Two-dimensional H in a harmonic well and in an electric field of 0.03, odd in x: from a local energy fitted at a few configurations to a proof

An electron moves in the xz plane at distance r from a nucleus of charge 1 fixed at the origin. A harmonic trap centred on the origin has frequency 0.1 along z and 0 across. An electric field of 0.03 is parallel to z. E is the lowest level that is odd in x. In atomic units
  H = −∇²/2 + V, with V = −1/r + 3z/100 + z²/200.
A large variational calculation gives E ≈ −0.219505 (computed). The task is to prove a lower bound without a basis set.

The configurations are |z| ≤ r. The lowest state is unique and has no nodes beyond those that its symmetry forces, so it is χ times a function of r and z, where χ = x. As ∇²χ = 0, ∇²(χf) = χΔf, where Δf = ∇²f + 2∇χ·∇f/χ. Then
  |∇r|² = 1, |∇z|² = 1, ∇r·∇z = z/r, Δr = 3/r, Δz = 0.

The local energy of φ = χ exp(−S) is
  W = Hφ/φ = V + ΔS/2 − |∇S|²/2.
For any state ψ of this form, integration by parts gives ⟨ψ|H − W|ψ⟩ = ∫|∇ψ − ψ∇φ/φ|²/2 ≥ 0, so E ≥ inf W (Barta's inequality). Here S must be finite inside the region. It may have cusps, but no kink across a line, which would add a delta function to W. It is easy to choose the coefficients that maximize the lowest W on a sample of configurations, but that proves nothing, since the optimum tends to push W down wherever it is not sampled. So minimize W numerically to find a counterexample, a simple configuration where W is lower, add it to the sample, and optimize again. The coefficients are rounded one at a time, optimizing the rest again. Rounding can lower W a little. The final bound is a round number just below inf W, and its gap to E comes from the printed numbers. Where W can diverge, the constraint is that its leading coefficient is not negative. Limits are for ε → 0⁺.

Take S = αr + βz + γ/(10 + r − z) + δz²/(10 + r), for which
  W = (3α − 2)/(2r) + 3z/100 + z²/200 + δ/(10 + r) − 7δz²/(2r(10 + r)²) + δz²/(10 + r)³ − 3γ/(2r(10 + r − z)²) + 2γ/(10 + r − z)³ − 2γz/(r(10 + r − z)³) − (α − δz²/(10 + r)² − γ/(10 + r − z)²)²/2 − (β + 2δz/(10 + r) + γ/(10 + r − z)²)²/2 − z(α − δz²/(10 + r)² − γ/(10 + r − z)²)(β + 2δz/(10 + r) + γ/(10 + r − z)²)/r.
The last two terms of S were picked by scanning about 30 simple ones, with constants sized from the variational wave function. That scan already optimized S over all configurations, and proved E ≥ −0.23 with
  S = 0.579r + 0.186z − 12/(10 + r − z) + 0.15z²/(10 + r).
Here the coefficients are found again from a sample, and the known optimum's gap to E sets how finely to round, and when to stop.

Begin with a sample of typical configurations, drawn at random from the variational wave function and moved to the nearest points of a coarse grid:
  r = 5, z = −3 (at 127° to +z): W ≈ −0.245 + 0.3α − 0.0003772γ + 0.04133δ − (0.7071α − 0.4243β − 0.003492γ + 0.1414δ)² − (0.5657β + 0.001746γ − 0.2263δ)²
  r = 1.5, z = −0.5 (at 109° to +z): W ≈ −0.6804 + α − 0.005401γ + 0.08271δ − (0.7071α − 0.2357β − 0.006547γ + 0.01916δ)² − (0.6667β + 0.00463γ − 0.05797δ)²
  r = 6, z = −3 (at 120° to +z): W ≈ −0.2117 + 0.25α − 0.0002551γ + 0.04419δ − (0.7071α − 0.3536β − 0.002938γ + 0.1077δ)² − (0.6124β + 0.001696γ − 0.2296δ)²
  r = 4, z = 1 (at 76° to +z): W ≈ −0.215 + 0.375α − 0.00154γ + 0.0673δ − (0.707α + 0.177β − 0.00314γ + 0.0216δ)² − (0.685β + 0.00405γ + 0.0978δ)²
  r = 1, z = 0.5 (at 60° to +z): W ≈ −0.98375 + 1.5α − 0.012742γ + 0.083866δ − (0.70711α + 0.35355β − 0.0032068γ + 0.03068δ)² − (0.61237β + 0.0055544γ + 0.05567δ)²

Round 1. The best coefficients for the sample are about δ = 0.75, γ = −26, β = 0.32 and α = 0.448, and the lowest W in it is then −0.2139. That is above the computed E, so W must be lower somewhere else.
A counterexample is r = 4, z = 4 (along +z), where
  W ≈ −0.05 + 0.375α − 0.00375γ + 0.005831δ − (0.7071α + 0.7071β + 0.3463δ)².
With these coefficients that is −0.425. Add it to the sample.

Round 2. The best coefficients for the sample are about δ = 0.29, γ = −14.3, β = 0.221 and α = 0.567, and the lowest W in it is then −0.2172. That is above the computed E, so W must be lower somewhere else.
A counterexample is r = 2, z = 2 (along +z), where
  W ≈ −0.42 + 0.75α − 0.0075γ + 0.03704δ − (0.7071α + 0.7071β + 0.2161δ)².
With these coefficients that is −0.2610. Add it to the sample.

Round 3. The best coefficients for the sample are about δ = 0.15, γ = −13.3, β = 0.199 and α = 0.593, and the lowest W in it is then −0.2210.
A counterexample is r = 1/ε + 3, z = −3 (far away, at 90° to +z), where
  W → −α²/2 − β²/2 − 9/200.
With these coefficients that is −0.2406. Add it to the sample.

Round 4. The best coefficients for the sample are about δ = 0.3, γ = −22, β = 0.2436 and α = 0.543, and the lowest W in it is then −0.2225.
A counterexample is r = 2, z = −2 (along −z), where
  W ≈ −0.54 + 0.75α − 0.00237γ + 0.037δ − (0.707α − 0.707β − 0.00722γ + 0.216δ)².
With these coefficients that is −0.2590. Add it to the sample.

Round 5. The best coefficients for the sample are about δ = 0.19, γ = −19.3, β = 0.254 and α = 0.547, and the lowest W in it is then −0.2271.
A counterexample is r = 2, z = 1 (at 60° to +z), where
  W ≈ −0.465 + 0.75α − 0.005447γ + 0.07176δ − (0.7071α + 0.3536β − 0.002922γ + 0.05402δ)² − (0.6124β + 0.005061γ + 0.1021δ)².
With these coefficients that is −0.2371. Add it to the sample.

Round 6. The best coefficients for the sample are about δ = 0.145, γ = −14, β = 0.2 and α = 0.572, and the lowest W in it is then −0.2288.
A counterexample is r = 2, z = 0 (at 90° to +z), where
  W = −α²/2 + αγ/144 − β²/2 − βγ/144 − γ²/20736 + 3α/4 − 7γ/1728 + δ/12 − 1/2.
With these coefficients that is −0.2314. Add it to the sample.

Round 7. The best coefficients for the sample are about δ = 0.15, γ = −11, β = 0.1805 and α = 0.579, and the lowest W in it is then −0.2291.
A counterexample is r = 1.3, z = 1 (at 40° to +z), where
  W ≈ −0.73423 + 1.1538α − 0.010454γ + 0.068104δ − (0.70711α + 0.54393β − 0.0015381γ + 0.090733δ)² − (0.45182β + 0.0042588γ + 0.079968δ)².
With these coefficients that is −0.2327. Add it to the sample.

Round 8. The best coefficients for the sample are about δ = 0.15, γ = −11.7, β = 0.185 and α = 0.578, and the lowest W in it is then −0.2295.
A counterexample is r = 1.5, z = 0.7 (at 62° to +z), where
  W ≈ −0.6432 + α − 0.007727γ + 0.07863δ − (0.7071α + 0.33β − 0.003233γ + 0.03755δ)² − (0.6254β + 0.005362γ + 0.07613δ)².
With these coefficients that is −0.2306. Add it to the sample.

Round 9. The best coefficients for the sample are about δ = 0.16, γ = −13, β = 0.195 and α = 0.5755, and the lowest W in it is then −0.2296.
No configuration is much lower now. With S = 0.5755r + 0.195z − 13/(10 + r − z) + 0.16z²/(10 + r), the inequality W ≥ −0.23, with its denominators cleared, was verified rigorously for all configurations by Bernstein subdivision. That proves E ≥ −0.23, which leaves a gap of 0.010 to the computed E. This bound is the same as the one that the scan had already proved. Without rounding, the lowest W in the sample could reach −0.2294 (computed). So no coefficients can give more than about that, and the rest of the gap needs more terms.